One biased qubit and one mode with transverse coupling

With Pauli matrices X, Y, Z and an untruncated oscillator a, in units of a's quantum,
H = 0.25X + 1.5Z + a†a + X(a + a†).
Bound the ground energy E from below, by sums of squares and by constraints on the ground state's moments.

Bounds are rounded outwards (lower ones down, upper ones up). Gaps and percentages come from the printed numbers, unless stated otherwise.

H is real. A Ritz state with up to 10 quanta gives E ≤ −1.87900897, which is S ≈ 0.358 below the uncoupled level at −1.521. Dropping the square A†A with A = X + a leaves −1 + 0.25X + 1.5Z, so E ≥ −2.5207, a gap of 1.8 S.

Any other squares A†A may be dropped too, if what remains acts on the qubit alone. Letting A combine a, a† and qubit operators of the same symmetry gives −1.9344, closing 91% of that gap. Further terms in A, the best pair first, with the runners-up in brackets:
Za and Za†: −1.8974, 97% closed (in their place, the pair with Xa would reach about −1.9152 and that with iYa −1.9344).
Xa and Xa†: −1.8851, 99% closed (in their place, the pair with iYa would reach about −1.8851).

Pruned and rounded, such a certificate is H = R + Σ Qᵢⱼvᵢ†vⱼ, with Q positive semidefinite and given by its lower triangle:
v = (1, X, iY, a, a†, Za, Za†),
Q = [0.063; 0.125, 0.922; −0.104, −0.788, 0.84; −0.039, 0.365, −0.166, 0.455; 0.039, 0.139, −0.125, 0.009, 0.031; 0.051, −0.123, 0.349, 0.038, 0, 0.465; −0.051, −0.164, 0.147, 0, −0.038, −0.009, 0.049].
Expanding reproduces H's terms with oscillators, here up to adjoints:
Xa: 0.365 + 0.139 + 0.349 + 0.147 = 1
a†a: 0.455 + 0.031 + 0.465 + 0.049 = 1
a: −0.039 + 0.039 = 0
iYa: 0.123 − 0.164 + 0.166 − 0.125 = 0
Za: 0.051 − 0.051 = 0
a²: 0.009 − 0.009 = 0
Za†a: 2·0.038 − 2·0.038 = 0
What remains is R = −1.905, so E ≥ −1.905. This short version closes 96% of the first gap.

Allowing every A that is linear in the oscillator is the same as minimizing ⟨H⟩ over moments of degree 2 with all ⟨A†A⟩ ≥ 0, and gives −1.8851. An eigenstate also has ⟨[H, O]⟩ = 0, which that optimum violates. Of the most violated cases, these four gain most, with shares from unrounded bounds:
[H, Xa] = −1 − Xa + 3iYa has the mean 0.029. Imposed alone, it closes 6.7% of what is left.
[H, Za] = −iY − 0.5iYa − Za − 2i(Ya² + Ya†a) has the mean 0.039. Imposed alone, it closes 6.3% of what is left.
[H, Xa²] = −2a − 2Xa² + 3iYa² has the mean −0.066. Imposed alone, it closes 5.2% of what is left.
[H, iYa] = −Z + 3Xa − iYa − 0.5Za − 2(Za² + Za†a) has the mean 0.049. Imposed alone, it closes 2.2% of what is left.
A ground state has ⟨O†[H, O]⟩ ≥ 0 as well, since O cannot lower its energy. One case limits the fourth moment:
O = a²: ⟨2Xa†²a + 2a†²a²⟩ ≤ 0.

In the table O runs over the products whose commutator fits the degree, and ⟨Oᵢ†[H, Oⱼ]⟩ is a positive matrix.
constraints | moments | lower bound | gap/S | time
degree 2: squares | 13 | −1.8851 | 0.017 | 7 ms
and [H, O] | 13 | −1.8810 | 0.0056 | 8 ms
and O†[H, O] | 13 | −1.8810 | 0.0056 | 10 ms
degree 4: squares alone | 32 | −1.8851 | 0.017 | 20 ms
and O†[H, O] for O = a² | 32 | −1.87939 | 0.0011 | 10 ms
and [H, O] | 32 | −1.87919 | 5.1e-4 | 10 ms
and O†[H, O] | 32 | −1.87900927 | 8.4e-7 | 20 ms
Squares of degree 4 alone gain nothing, as their quartic terms cannot cancel. The solver's residuals are bounded with the ground state's ‖aᵏψ‖ ≤ 1, which follows from taking those powers for O. Maximizing ⟨H⟩ under the last row's constraints gives E ≤ −1.8790089 with no trial state.

With ⟨H⟩ held below the Ritz bound, the sixth row encloses these moments of the equal mixture of ground states:
moment | first row's optimum (uncertified) | proved
⟨X⟩ | −0.438 | [−0.464, −0.462]
⟨Z⟩ | −0.748 | [−0.7535, −0.7529]
⟨Xa⟩ | −0.509 | [−0.4915, −0.4906]
⟨a²⟩ | 0.509 | [0.4906, 0.4915]
⟨a†a⟩ | 0.364 | [0.347, 0.350]